Bounds on the lowest ²B₂ and ⁴B₂ levels of BeHe₂⁵⁺ (isosceles triangle with apex angle 120°, R = 1.5 bohr)

Three electrons move in the continuum around fixed nuclei: He(1) and He(2) are each a distance R from Be, at an angle of 120°, where R = 1.5. In atomic units Ĥ = h₁ + h₂ + h₃ + 1/r₁₂ + 1/r₁₃ + 1/r₂₃, with h = −∇²/2 − 2/r_He(1) − 4/r_Be − 2/r_He(2). Energies omit the nuclear repulsion, 2·8/1.5 + 4/2.598 ≈ 12.206. The point group is C2v, with He(1) at (0, 1.30, −0.38), Be at (0, 0, 0.38) and He(2) at (0, −1.30, −0.38). In each of the sectors ²B₂ (transforming like y) and ⁴B₂, the levels are E₀ ≤ E₁ ≤ …, with each multiplet counted once. Enclose E₀.

Bounds are rounded outwards (lower ones and ρ down, upper ones up). Percentage gaps come from the printed numbers.

The simplest bound unites the centres. With the hydrogen-like g_A = −∇²/2 − 8/r_A, h = (1/4)g_He(1) + (1/2)g_Be + (1/4)g_He(2), so dropping the repulsion and filling each g's shells gives at least −72 for doublets (1s² 2s) and −48 for quartets (1s 2s 2p). The states of h below −1.57 are counted by the eigenvalues above 1 of its Birman–Schwinger kernel. Expanding that in 1950 Sturmians, with a bound on the rest, shows that eigenvalue number 29 is at most 0.975, so there are only 28: 12×a₁ + 7×b₂ + 6×b₁ + 3×a₂. Gaussian orbitals |i⟩ approximate those, and 2×b₁ + 4×a₁ + 3×b₂ + a₂ more allow for correlation. Bounds on their residuals prove h ≥ Σ eᵢ|i⟩⟨i| − 1.57(1 − P), where P projects on all 38. These are the main ones used below, with their radius about the centre of charge, their mean inverse distance from each kind of centre (which shows where they sit) and their e:

orbital | √⟨r²⟩ | ⟨1/r_He(1)⟩ | ⟨1/r_Be⟩ | e
1a₁ | 0.564 | 0.67 | 3.99 | −10.681
1b₂ | 1.32 | 1.19 | 0.85 | −5.599
2a₁ | 1.31 | 1.17 | 0.94 | −5.562
1b₁ | 1.20 | 0.62 | 1.10 | −4.375
3a₁ | 1.4 | 0.66 | 1.06 | −4.184
2b₂ | 1.5 | 0.83 | 0.99 | −3.663
4a₁ | 1.6 | 0.76 | 0.97 | −3.581
1a₂ | 1.8 | 0.63 | 0.64 | −3.019
3b₂ | 2.2 | 0.59 | 0.62 | −2.772
4b₂ | 2.3 | 0.63 | 0.48 | −2.308

Without repulsion a configuration has its bare energy, the sum of its e. Bazley's projection restores part of the repulsion: by Cauchy–Schwarz, 1/r₁₂ is at least the operator that is (Q r₁₂ Q)⁻¹ on a set Q of orbital pairs and 0 elsewhere. One use of it is to split Ĥ into pairs, as half the sum of hᵢ + hⱼ + 2/rᵢⱼ. Each term is then above −14.788 (³B₂) as a triplet and −17.294 (¹A₁) as a singlet. That gives (3/4)(−14.788 − 17.294) ≥ −24.062 for doublets, which have on average 3/2 pairs of each kind, and (3/2)(−14.788) ≥ −22.182 for quartets, whose three pairs are all triplets. With the three projected repulsions kept together, a state with an electron outside P is only known to lie above the other two electrons' bound plus that electron's −1.57. That is a ceiling on the bounds, at −19.239 − 1.57 = −20.809 for doublets and −15.511 − 1.57 = −17.081 for quartets. With all pairs in Q, the sectors with the lowest bounds are:

sector | lowest configuration | bare | configurations | E₀ ≥
²B₂ | (1a₁)² 1b₂ | −10.681 − 10.681 − 5.599 = −26.961 | 4714 | −23.334
²A₁ | (1a₁)² 2a₁ | −10.681 − 10.681 − 5.562 = −26.924 | 4880 | −23.299
²B₁ | (1a₁)² 1b₁ | −10.681 − 10.681 − 4.375 = −25.737 | 4424 | −21.872
²A₂ | (1a₁)² 1a₂ | −10.681 − 10.681 − 3.019 = −24.381 | 4260 | −21.108
⁴B₂ | 1a₁ 1b₂ 2a₁ | −10.681 − 5.599 − 5.562 = −21.842 | 2172 | −19.864
⁴A₂ | 1a₁ 1b₂ 1b₁ | −10.681 − 5.599 − 4.375 = −20.655 | 2056 | −18.387
⁴B₁ | 1a₁ 2a₁ 1b₁ | −10.681 − 5.562 − 4.375 = −20.618 | 2064 | −18.380
⁴A₁ | 1a₁ 2a₁ 3a₁ | −10.681 − 5.562 − 4.184 = −20.427 | 2144 | −18.253

The next bare energies in ²B₂ are (1a₁)² 2b₂ at −25.025, (1a₁)² 3b₂ at −24.134 and (1a₁)² 4b₂ at −23.670. The next bare energies in ⁴B₂ are 1a₁ 1b₂ 3a₁ at −20.464, 1a₁ 2a₁ 2b₂ at −19.906 and 1a₁ 1b₂ 4a₁ at −19.861. With Q limited to pairs of the lowest orbitals (41 s in all), the ceiling and the first two levels' bounds are:

orbitals | ²B₂ ceiling | E₀ ≥ | E₁ ≥ | ⁴B₂ ceiling | E₀ ≥ | E₁ ≥
2 | −21.110 | −23.718 | −23.204 | −17.814 | −21.138 | −19.908
3 | −21.078 | −23.682 | −23.172 | −17.143 | −19.986 | −19.758
4 | −21.075 | −23.679 | −23.169 | −17.143 | −19.986 | −19.758
6 | −21.064 | −23.642 | −22.267 | −17.118 | −19.955 | −19.130
9 | −21.022 | −23.598 | −22.225 | −17.117 | −19.935 | −18.381
13 | −21.014 | −23.570 | −21.753 | −17.104 | −19.913 | −18.351
28 | −20.996 | −23.543 | −21.556 | −17.098 | −19.900 | −18.320
33 | −20.969 | −23.510 | −21.504 | −17.093 | −19.890 | −18.291
38 | −20.809 | −23.334 | −21.326 | −17.081 | −19.864 | −18.262

For a normalized ψ of K symmetrized correlated Gaussians, λ = ⟨Ĥ⟩ is an upper bound and r = (Ĥ − λ)ψ is the residual. If λ < ρ ≤ E₁, then (Ĥ − E₀)(Ĥ − ρ) ≥ 0, which gives Temple's E₀ ≥ λ − ‖r‖²/(ρ − λ). Even with half its kinetic energy, h is certified to stay above −21. So with T the electrons' kinetic energy and any s > 0, Ĥ + c ≥ (T + s)/2 for c = 63 + s/2. Dividing the product by Ĥ + c discounts the residual's short wavelengths, and gives the weighted bound E₀ ≥ λ − μ(ρ + c)/(ρ − λ) for a certified μ ≥ 2⟨r|(T + s)⁻¹|r⟩. Both norms are rounded up far enough to cover the rounding of λ.

²B₂ has ρ = −21.326, s = 20 and c = 73:

K | λ | ‖r‖² | μ | Temple's bound | weighted bound | seconds
4 | −22.864 | 87.5 | 0.344 | −79.8 | −34.422 | 0.2
8 | −23.015 | 65.1 | 0.122 | −61.6 | −26.748 | 0.5
16 | −23.070 | 42.1 | 0.0481 | −47.3 | −24.496 | 1.2
32 | −23.091 | 20.7 | 0.0138 | −34.9 | −23.496 | 3.5
64 | −23.0971 | 10.8 | 0.00314 | −29.20 | −23.1888 | 16
128 | −23.0984 | 5.37 | 0.000719 | −26.13 | −23.1194 | 60
256 | −23.09869 | 3.18 | 0.000144 | −24.90 | −23.10289 | 270

In the last row ρ − λ = 1.77269, so the weighted bound subtracts 0.000144·51.674/1.77269 ≤ 0.00420.

⁴B₂ has ρ = −18.262, s = 20 and c = 73:

K | λ | ‖r‖² | μ | Temple's bound | weighted bound | seconds
2 | −19.196 | 86.7 | 0.748 | −112.1 | −63.034 | 0.2
4 | −19.624 | 62.4 | 0.262 | −65.5 | −30.154 | 0.4
8 | −19.751 | 48.2 | 0.114 | −52.2 | −23.942 | 1
16 | −19.813 | 26.7 | 0.0336 | −37.1 | −20.999 | 2.3
32 | −19.829 | 14.9 | 0.0100 | −29.34 | −20.179 | 6.6
64 | −19.8346 | 8.02 | 0.00241 | −24.94 | −19.9185 | 21
128 | −19.8357 | 4.41 | 0.000534 | −22.64 | −19.8543 | 80

In the last row ρ − λ = 1.5737, so the weighted bound subtracts 0.000534·54.738/1.5737 ≤ 0.0186.

Here are the lower bounds together. In brackets is each one's gap to the best upper bound, relative to the ionization energy (the ion's ground energy, from a separate trial function, less this level's upper bound: −19.019 + 23.098 = 4.079 for ²B₂) and the mean electron repulsion (1.903 for ⁴B₂).

method | ²B₂ | ⁴B₂
united centres | −72 (1199%) | −48 (1480%)
bare | −26.961 (95%) | −21.842 (105%)
pairs | −24.062 (24%) | −22.182 (123%)
Bazley, 38 orbitals | −23.334 (5.8%) | −19.864 (1.5%)
Temple | −24.90 (44%) | −22.64 (147%)
weighted | −23.10289 (0.10%) | −19.8543 (0.98%)
E₀ ∈ | [−23.10289, −23.09869] | [−19.8543, −19.8357]

⁴B₂ − ²B₂ is in [3.24439, 3.26719], and the first row whose bound on ⁴B₂ proves that order is "bare". Adding at least 12.206 for the centres puts ²B₂ above −10.897, at least 4.700 above separated ground-state Be²⁺ + He⁺ + He²⁺ (at most −(4 − 5/16)² − 2 ≤ −15.597, by a screened 1s² trial function). Adding at least 12.206 for the centres puts ⁴B₂ above −7.649, at least 4.351 above separated ground-state Be³⁺ + He⁺ + He⁺ (−8 − 2 − 2 = −12). With only ²A₁ ≥ −23.299 from Bazley's projection, this does not prove ²B₂ to be the lowest doublet. The lowest quartet is ⁴B₂, as the same methods give ⁴A₂ ≥ −18.387, ⁴B₁ ≥ −18.380 and ⁴A₁ ≥ −18.253. The last trial functions have these means, which are not bounds (Σ runs over the electrons or their pairs, and equivalent centres are averaged):

state | kinetic energy | r₁₂ | Σ1/rᵢⱼ | Σ1/r_He(1) | Σ1/r_Be
²B₂ | 15.870 | 1.27 | 3.581 | 2.598 | 8.039
⁴B₂ | 13.049 | 1.84 | 1.903 | 3.121 | 5.576